The second ⁴Pᵉ level of Fe²³⁺, by projecting the repulsion

Fe²³⁺ has three electrons around a clamped point nucleus of charge Z = 26. In the continuum, H = Σᵢ(pᵢ²/2 − 26/rᵢ) + Σᵢ<ⱼ 1/rᵢⱼ hartree. The sector ⁴Pᵉ has spin 3/2, L = 1 and even parity, with multiplets at E₁ ≤ E₂ ≤ …. Enclose E₂.

Bounds and ranges are rounded outwards (lower ends down, upper ends up), with the blocks' levels rounded down. The shares kept and each step's gap come from the printed numbers.

Without repulsion the orbitals lie at −338/n², and ⁴Pᵉ begins with 1s2p² at −507; 1s2p3p at −460.056; 1s2p4p at −443.625. So E₂ ≥ −460.056. As Z → ∞ the second level becomes 1s2p3p. The hydrogenic Slater integrals of 1s2p3p, in units of Z, are F⁰ = 59/243, G¹ = 112/2187 for 1s2p; F⁰ = 1783/16384, G¹ = 891/65536 for 1s3p; F⁰ = 36697/390625, F² = 2022/78125, G⁰ = 96768/9765625, G² = 110592/9765625 for 2p3p.

For a projector P on pair functions, Cauchy–Schwarz gives 1/r₁₂ ≥ P(P r₁₂ P)⁻¹P (Bazley). With a single function this replaces ⟨1/r₁₂⟩ by 1/⟨r₁₂⟩. At Z = 26 the three pairs of 1s2p3p ⁴Pᵉ are:
pair | number | ⟨1/r₁₂⟩ | ⟨r₁₂⟩ | share kept
1s2p ³P° | 1 | F⁰ − G¹/3 = 5.869 | 0.2070 | 82%
1s3p ³P° | 1 | F⁰ − G¹/3 = 2.712 | 0.4860 | 76%
2p3p ³Pᵉ | 1 | F⁰ − F²/5 + G⁰ − G²/5 = 2.507 | 0.5180 | 77%
Summed over pairs, that keeps 8.82 of a repulsion of 11.1.

Let P cover all pairs from 1s, 2p–3p, so that an electron outside this set feels no repulsion. Lower all omitted orbitals of each l to the first of them, written for instance ≥4p (Fox). This comparison Hamiltonian splits into blocks. The inner block, with all three in the set, has three states, starting at −493.236 and −450.833. The others have infinitely degenerate levels. Here are the lowest few, one for each symmetry of the core, which is named by its largest component:
1s2p ³P° + ≥4p: −417.477 − 338/16 ≥ −438.602
1s + ≥3d, ≥3d: −338.000 − 338/9 − 338/9 ≥ −413.112
No such block undercuts −450.833, so E₂ ≥ −450.833.

Next we add hydrogenic shells or compact orbitals r^(l+j) exp(−20.8r), j = 0, 1, …, whose one-electron levels are also replaced by lower bounds. Compact (1,1) means one s and one p in all. At each step E₂ lies above the lesser of the two block columns, and below full CI in the same orbitals, all verified in interval arithmetic. Gaps are relative to 10.853, the best CI energy's rise above −460.056, and times leave out the integrals and the other moves.
step | added | states | inner block's second level | lowest other block | CI | gap | seconds | other moves tried, and their gaps
1 | 1s, 2p–3p | 3 | −450.833 | ³P° + ≥4p at −438.602 | −448.891 | 18% | 0.04 | –
2 | compact (1,1) | 12 | −449.824 | ³P° + ≥4p at −438.049 | −448.995 | 7.6% | 0.01 | 4p: 14%
3 | compact (2,2,1) | 50 | −449.484 | ³P° + ≥4p at −437.901 | −449.100 | 3.5% | 0.02 | 4p: 5.3%
4 | compact (3,3,2,1) | 156 | −449.334 | ³P° + ≥4p at −437.870 | −449.153 | 1.7% | 0.04 | 4p: 2.4%; 3d: 2.9%
5 | compact (5,4,3,2) | 399 | −449.265 | ³P° + ≥4p at −437.855 | −449.181 | 0.77% | 0.2 | 4p: 1.1%; 3d: 1.4%
6 | compact (7,6,5,4,3) | 1819 | −449.224 | ³P° + ≥4p at −437.842 | −449.199 | 0.23% | 0.2 | 4p: 0.54%; 3d: 0.65%
7 | 4p | 2040 | −449.223 | ³P° + ≥5p at −430.237 | −449.202 | 0.19% | 0.2 | 3d: 0.21%
8 | 3d | 2366 | −449.222 | ³P° + ≥5p at −430.236 | −449.202 | 0.18% | 0.2 | 5p: 0.19%
9 | 5p | 2632 | −449.222 | ³P° + ≥6p at −426.105 | −449.203 | 0.18% | 0.1 | 4d: 0.18%
Thus −449.222 ≤ E₂ ≤ −449.203, from step 9.

These diagnostics are uncertified, and use unrounded values. The last CI state's repulsion of 10.6 comes mainly from the pair symmetries below. The fourth column is the share that the projection misses in each step's own CI state. The last is how far the second inner level, whichever state that then is, falls if this symmetry's repulsion is dropped.
symmetry | pairs | repulsion | missed at steps 1–9 | fall
³P° | 2.00 | 8.26 | 17%, 3.6%, 1.4%, 0.68%, 0.39%, 0.18%, 0.18%, 0.17%, 0.17% | 8.37
³Pᵉ | 1.00 | 2.35 | 20%, 6.9%, 4.3%, 2.2%, 0.83%, 0.20%, 0.20%, 0.16%, 0.16% | 2.38
In all 0.018 is missed, 79% of it in ³P° pairs, against a last gap of 0.019. Traces aside, the CI state (in brackets, the inner block's) has 1.000 (1.000) s and 2.000 (2.000) p electrons, and in unscreened orbitals it includes 98.3% (98.3%) 1s2p3p, 0.88% (0.88%) 1s2p4p and 0.33% (0.32%) 1s2p².

A core with L = 0 and even parity can't couple with a free electron to Pᵉ. The ⁴Pᵉ continuum starts at the lowest ³P° level of Fe²⁴⁺, which a separate calculation puts in [−416.706, −416.704]. So E₂ is bound by 32.497 to 32.518 hartree (884.28 to 884.86 eV). Step 9's other eigenvalues put E₁ in [−491.342, −491.310]. With the inner block's next level in place of its second, the lower bound on E₃ first clears −449.203 at step 1, with −438.602, and reaches −434.940 at step 9, which proves E₃ − E₂ ≥ 14.263.

Beyond first order, Δ = E₂ + (49/72)Z² − 0.42643Z lies in [−0.254, −0.234]. Projection and CI at other charges give:
Si¹¹⁺, Z = 14 (1s, 2p–5p, 3d + 25 compact): E₂ in [−127.6637, −127.6549], Δ in [−0.2449, −0.2360]
Ar¹⁵⁺, Z = 18 (1s, 2p–5p, 3d + 25 compact): E₂ in [−213.072, −213.059], Δ in [−0.248, −0.234]